Quantum Max Cut on a tree with 8 vertices

On 8 qubits, hᵢⱼ = (1 − SWAPᵢⱼ)/2 projects on a singlet. Bound the top eigenvalue λ of Σ hᵢⱼ over the 7 edges 1–2, 2–3, 2–4, 4–5, 5–6, 6–7, 7–8.

Bounds are rounded outwards (lower ones down, upper ones up). Percentages come from the printed bounds, and the share of λ that the matching achieves is rounded down.

Any state's score bounds λ from below. A maximum cut, {1,3,4,6,8} | {2,5,7}, takes every edge, and scores 7/2 as a product state. Singlets on the matching 2–4, 5–6, 7–8 leave 1/4 on the other edges, and score 3 + 4/4 = 4.

From above, a star of d edges has Σh ≤ (d+1)/2, so the positive parts of 2⟨h⟩ − 1 form a fractional matching. Its dual, yᵢ + yⱼ ≥ 1 with y = 1 on {2,5,7} (0 elsewhere), gives λ ≤ (7 + 3)/2 = 5.

Squares of Hermitian operators are nonnegative, and expand by h² = h and {hᵢⱼ, hᵢₖ} = (hᵢⱼ + hᵢₖ − hⱼₖ)/2.
  (2 − (h₁₂ + h₂₃ + h₂₄))² = 4 − 2(h₁₂ + h₂₃ + h₂₄) − 0.5(h₁₃ + h₁₄ + h₃₄), weight 3
  (3 − 2(h₄₅ + h₅₆))² = 9 − 6(h₄₅ + h₅₆) − 2h₄₆, weight 1
  (3 − 2(h₆₇ + h₇₈))² = 9 − 6(h₆₇ + h₇₈) − 2h₆₈, weight 1
The weighted sum is ≥ 0, with constant 3×4 + 9 + 9 = 30. Dropping non-edges, each coefficient of −h should reach 6:
  1–2, 2–3: 3×2 = 6
  2–4: 3×2 = 6
  4–5: 6
  5–6: 6
  6–7: 6
  7–8: 6
So λ ≤ 30/6 = 5.

Diagonalization certifies 4.84564 ≤ λ ≤ 4.84565. Measured from the lower end, the stars are 3.2% off and these squares 3.2%. At level k of a hierarchy, a semidefinite program finds the best sum of squares of degree-k polynomials in Paulis or swaps:
  Pauli level 1 (22 moments): λ ≤ 7.0001, 44% off
  swap level 1 (157 moments): λ ≤ 4.8736, 0.58% off
  Pauli level 2 (157 moments, 0.1 s): λ ≤ 4.8512, 0.11% off
  swap level 1 plus products of two edges (221 moments, 0.1 s): λ ≤ 4.84567, <0.001% off

Uncertified ⟨h⟩ at swap level 1 (in brackets, the top eigenstate), for one edge of each symmetry class: 0.69 (0.70) on 1–2, 0.59 (0.56) on 2–4, 0.73 (0.72) on 4–5, 0.71 (0.71) on 5–6, 0.61 (0.59) on 6–7, 0.85 (0.86) on 7–8.

Total spin 4 scores 0. For each lower total spin S, the top eigenvalue, and its bound from swap level 1 with ⟨hS²⟩ = S(S+1)⟨h⟩ imposed:
  S = 3, irrep [7,1], dimension 8 − 1 = 7: 2.117; bound 2.117
  S = 2, irrep [6,2], dimension 28 − 8 = 20: 3.851; bound 3.913
  S = 1, irrep [5,3], dimension 56 − 28 = 28: 4.846; bound 4.872
  S = 0, irrep [4,4], dimension 70 − 56 = 14: 4.643; bound 4.653
Only S = 1 has a bound reaching λ.

By the printed squares alone, the matching achieves 4/5 ≥ 80.0% of λ.